Local-energy lower bounds in the M = 0⁻ sector of charges −2, −1, +3 with masses 1, 6, 1 in a plane

Particles 1, 2 and 3 have charges −2, −1, +3 and masses 1, 6, 1, and move in a continuous plane, with 1/r potentials. With ħ = 1,
H = p₁²/2 + p₂²/12 + p₃²/2 − 6/r₁ − 3/r₂ + 2/r₁₂,
where r₁ and r₂ are measured from particle 3 and p₃ = −p₁ − p₂.
The M = 0⁻ sector has angular momentum 0 and odd parity under reflection. It has no s orbitals, so its continuum starts at E∞ = −4, the 2p energy of the pair (1, 3), whose reduced mass is 0.5. Bound the bottom E₁ of its spectrum from below without knowing any higher level, with gaps relative to the binding energy B = E∞ − E₁.

Bounds and the final range are rounded outwards (lower ends down, upper ends up). Gaps come from the printed numbers.

Barta's inequality. Every function of the sector is A times a function of r₁, r₂, r₁₂, with A = x₁y₂ − y₁x₂. Take φ = N exp(−S) with N = A, which needn't be normalizable. Writing ψ = φf gives ⟨H⟩ = ∫ |φ|² Σᵢ|∇ᵢf|²/(2mᵢ) + ⟨Hφ/φ⟩, so E₁ is at least the infimum of the local energy Hφ/φ = V + Σᵢ(ΔᵢS − |∇ᵢS|² + 2∇ᵢS·∇ᵢN/N)/(2mᵢ), as the kinetic energy annihilates N. The poles of the potential V cancel if S's slope in each distance is exactly that pair's reduced mass times its attraction, divided by ½ (in a plane) plus the order of N's zero where that pair meets, here 0.5 × 6/1.5, (6/7) × 3/1.5 and −(6/7) × 2/1.5. That gives S₀ = 2r₁ + (12/7)r₂ − (8/7)r₁₂ and, with θᵢ the angle at particle i,
Hφ/φ = −136/21 + (16/7) cos θ₁ + (16/49) cos θ₂ − (24/7) cos θ₃.
This is least on a straight line, since a stationary triangle would need all three cosines' coefficients to share a strict sign. With particle 1, 2 or 3 in the middle it is −1744/147, −1168/147 or −64/147, so E₁ ≥ −1744/147. Dropping the repulsion and p₃² gives −20, which is worse. From above, 126 Hylleraas terms give E₁ ≤ −4.4709, which sets the scale B ≈ 0.4709.

Cubic corrections. Take S = S₀ + P/(ℓ² + r₁² + r₂²) with ℓ = 1, where the cubic P leaves those slopes unchanged wherever two particles meet. Hφ/φ is concave in P, so the best P solves a convex problem. Its terms were dropped one at a time, always the one least missed on a sample of triangles. The table admits them in the reverse order, and gives the best bound so far:
term added | E₁ ≥ | gap/B
r₁₂² | −1744/147 | 16
r₂(r₁² − r₁₂²) | −9.71 | 11
r₁³ | −8.81 | 9.2
r₁₂³ | −8.8 | 9.2
[r₁r₂(r₁ + r₂ − r₁₂) + r₁₂(r₁² + r₂²)/2] | −8.58 | 8.7
r₁(r₂² − r₁₂²) | −7.69 | 6.8
r₂³ | −6.98 | 5.3
r₁² | −6.62 | 4.6
r₂² | −6.48 | 4.3
r₁₂(r₁² − r₂²) | −6.48 | 4.3
With all the terms, ℓ = 0.6 gives −6.72, ℓ = 3 gives −7.4 and ℓ = 6 gives −9.05.

Certificates. Clearing denominators turns Hφ/φ − E into a polynomial of degree 11, and its Bernstein coefficients are checked to be nonnegative on boxes of size and shape that cover all triangles, however large. With P's coefficients rounded, which can cost a little,
P = 0.95r₁₂² − 0.67r₂(r₁² − r₁₂²) proves E₁ ≥ −9.74;
P = 0.91r₁₂² − 1.7r₁³ − 0.57r₁₂³ − 1.2r₁(r₂² − r₁₂²) − 1.3r₂(r₁² − r₁₂²) + 1.8[r₁r₂(r₁ + r₂ − r₁₂) + r₁₂(r₁² + r₂²)/2] proves E₁ ≥ −7.84;
P = 0.683r₁² + 0.776r₁₂² − 1.85r₁³ − 0.745r₂³ − 0.845r₁₂³ − 1.53r₁(r₂² − r₁₂²) − 1.48r₂(r₁² − r₁₂²) + 2.11[r₁r₂(r₁ + r₂ − r₁₂) + r₁₂(r₁² + r₂²)/2] proves E₁ ≥ −6.64. On a few triangles, the local energy of S₀ compares as follows with that for the last P, whose three parts use the unrounded slopes:
r₁, r₂, r₁₂ | Hφ/φ for S₀ | S's three slopes | V | terms linear in S | quadratic term | Hφ/φ
0.3, 0.6, 0.3 | −11.9 | 2.16, 1.48, −0.356 | −18.3 | 24.2 | −9.9 | −4.0
0.3, 0.6, 0.6 | −6.5 | 2.19, 1.64, 0.0502 | −21.7 | 26.1 | −7.3 | −2.9
0.3, 1.5, 1.2 | −11.9 | 2.11, 1.04, 0.702 | −20.33 | 23.15 | −6.18 | −3.36
0.6, 0.3, 0.3 | −7.9 | 1.54, 1.80, −0.350 | −13.3 | 15.7 | −6.7 | −4.3
0.6, 3, 3 | −6.3 | 2.09, 0.838, 0.794 | −10.3 | 10.9 | −5.6 | −5.0
1.2, 1.5, 0.3 | −11.9 | 1.54, 1.54, −0.553 | −0.3 | 2.8 | −7.0 | −4.5
1.5, 0.6, 1.2 | −6.7 | 0.362, 1.99, 0.715 | −7.3 | 7.3 | −3.4 | −3.4
1.8, 2.4, 3 | −4.8 | 1.10, 1.21, 0.863 | −3.9 | 2.0 | −3.2 | −5.1

What holds the cubic bound down at ℓ = 1. The dual optimum (uncertified) is a distribution over the triangles where Hφ/φ is least. Each row merges nearby triangles and shows the heaviest:
weight | r₁, r₂, r₁₂
52% | 0.84, 1.08, 1.47
17% | infinitely large, as 1.00 : 1.00 : ≈ 0 (flat)
17% | 0.472, 0.472, ≈ 0 (flat)
6% | infinitely large, as ≈ 0 : 1.00 : 1.00 (flat)
5% | 0.881, ≈ 0, 0.881 (flat)
3% | ≈ 0, 1.32, 1.32 (flat)
< 1% | all others

Higher degrees. Take S = S₀ + P/(ℓ² + r₁² + r₂²)ⁿ, with P of degree 2n + 1 and ℓ from a coarse scan:
n | coefficients | ℓ | E₁ ≥ | gap/B | seconds
1 | 10 | 1 | −6.48 | 4.3 | 0.7
2 | 40 | 1 | −4.659 | 0.40 | 5
3 | 98 | 1 | −4.4945 | 0.050 | 30
So −4.4945 ≤ E₁ ≤ −4.4709. The binding energy lies between 0.4709 and 0.4945.